A moment hierarchy for spins 1 on a closed ladder of 8 rungs with crossed diagonals

All 16 sites have spin s = 1. H = Σ J Sᵢ·Sⱼ over 40 bonds:
J = 3 on 1–9, 2–10, 3–11, 4–12, 5–13, 6–14, 7–15, 8–16
J = 1 on the path 1–2–…–16, 1–8, 1–10, 1–16, 2–9, 2–11, 3–10, 3–12, 4–11, 4–13, 5–12, 5–14, 6–13, 6–15, 7–14, 7–16, 8–15, 9–16
It has 4.3×10⁷ states and 4096 site symmetries. Enclose its ground-state energy E₀.

Bounds are rounded outwards (lower ones down, upper ones up). Gaps and percentages come from the printed bounds.

Luttinger–Tisza. The matrix J has det(x − J) = (x + 3)⁸(x + 1)(x − 3)²(x − 7)(x² − 6x + 1)². Its lowest eigenvalue is −3 (8-fold), so J + μ ⪰ 0 for μ = 3. Then H + ½Σ μSᵢ² is a sum of squares, and E₀ ≥ −½Σ μ s(s+1) = −½(16×3×2) ≥ −48.000. With s² instead, unentangled states have ⟨H⟩ ≥ −24.000.

Or split H into solvable pieces and their symmetry images, and add up the minima. S(A) sums the spins on the sites A:
  0.5 S(1,2,9,10)² ≥ 0 [8 images]
  S₁·S₉ ≥ −1×(1 + 1) = −2; likewise S₂·S₁₀, S₃·S₁₁, S₄·S₁₂, S₅·S₁₃, S₆·S₁₄, S₇·S₁₅ and S₈·S₁₆
Pairs in several pieces get their full J: 3×1 = 3 on 1–9 (and pairs equivalent by symmetry). Subtract the squares' s(s+1) terms, 16×2 = 32. So E₀ ≥ −8×2 − 32 = −48.

From above, couple spins of sizes a and b to c (a ⊗ b → c), step by step. In a coupled state Sᵢ acts as gᵢS(A) (projection theorem), with g = 1 at first. Joining A to B adds the energy K times the product S(A)·S(B), where K = Σ J gᵢgⱼ over the bonds between them:
  S₈ with S₁₆, 1 ⊗ 1 → 0: product (0 − 2 − 2)/2 = −2, K = 3, energy −6.
  S₅ with S₁₃, 1 ⊗ 1 → 0: product (0 − 2 − 2)/2 = −2, K = 3, energy −6.
  S₂ with S₁₀, 1 ⊗ 1 → 0: product (0 − 2 − 2)/2 = −2, K = 3, energy −6.
  S₃ with S₁₁, 1 ⊗ 1 → 0: product (0 − 2 − 2)/2 = −2, K = 3, energy −6.
  S₇ with S₁₅, 1 ⊗ 1 → 0: product (0 − 2 − 2)/2 = −2, K = 3, energy −6.
  S₁ with S₉, 1 ⊗ 1 → 0: product (0 − 2 − 2)/2 = −2, K = 3, energy −6.
  S₆ with S₁₄, 1 ⊗ 1 → 0: product (0 − 2 − 2)/2 = −2, K = 3, energy −6.
  S₄ with S₁₂, 1 ⊗ 1 → 0: product (0 − 2 − 2)/2 = −2, K = 3, energy −6.
So E₀ ≤ −8×6 = −48, with S = 0. That meets the pieces' bound, so E₀ = −48 exactly, which tests the numerical ladder.

Matrix-product states of spin 0 keeping 1 multiplet (0.3 s) certify E₀ ≤ −47.999. From below, minimize ⟨H⟩ over moments that obey ⟨O†O⟩ ≥ 0 for O in a growing span of operators, and two commutator conditions that any ground state meets. Quadratics are Sᵢ·Sⱼ, Sᵢ×Sⱼ and the symmetric traceless tensors SᵢᵃSⱼᵇ (also with i = j). Gaps are relative to the best trial energy, −48.000:
  the identity and the 16 spins, which is Luttinger–Tisza with the best μ (5 moments, <0.1 s): E₀ ≥ −48.000, gap <0.001%
  + quadratics on the 40 bonds (44 moments, 0.1 s): E₀ ≥ −48.000, gap <0.001%
  + quadratics on 72 pairs within distance 2 (71 moments, 0.4 s): no gain at this precision
  + quadratics on all 120 pairs (84 moments, 0.2 s): no gain at this precision
  + ⟨[H, Sᵢ·Sⱼ×Sₖ]⟩ = 0 (84 moments, 0.1 s): no gain at this precision
  + ⟨[O†, [H, O]]⟩ ≥ 0 (84 moments, 0.6 s): no gain at this precision
  + Sᵢ(Sⱼ·Sₖ) and Sᵢ·Sⱼ×Sₖ on connected sites (295 moments, 2 s): no gain at this precision
Per site, the exact energy is −3.

Uncertified mean ⟨Sᵢ·Sⱼ⟩ in the last relaxation (trial state in brackets):
  distance 1: 0.000 (0.000) on 32 pairs like 1–2, −2.000 (−2.000) on 8 pairs like 1–9
  distance 2: 0.000 (0.000) on 32 pairs like 1–3
  distance 3: 0.000 (0.000) on 32 pairs like 1–4
  distance 4: 0.000 (0.000) on 16 pairs like 1–5

With ⟨H⟩ at most the trial energy, quadratics and commutators certify that in any ground state ⟨Sᵢ·Sⱼ⟩, averaged over the 32 pairs like 1–2, is in [−0.001, 0.001], which leaves its sign open. Likewise S(S+1) ≤ 0.1, so the total spin is 0.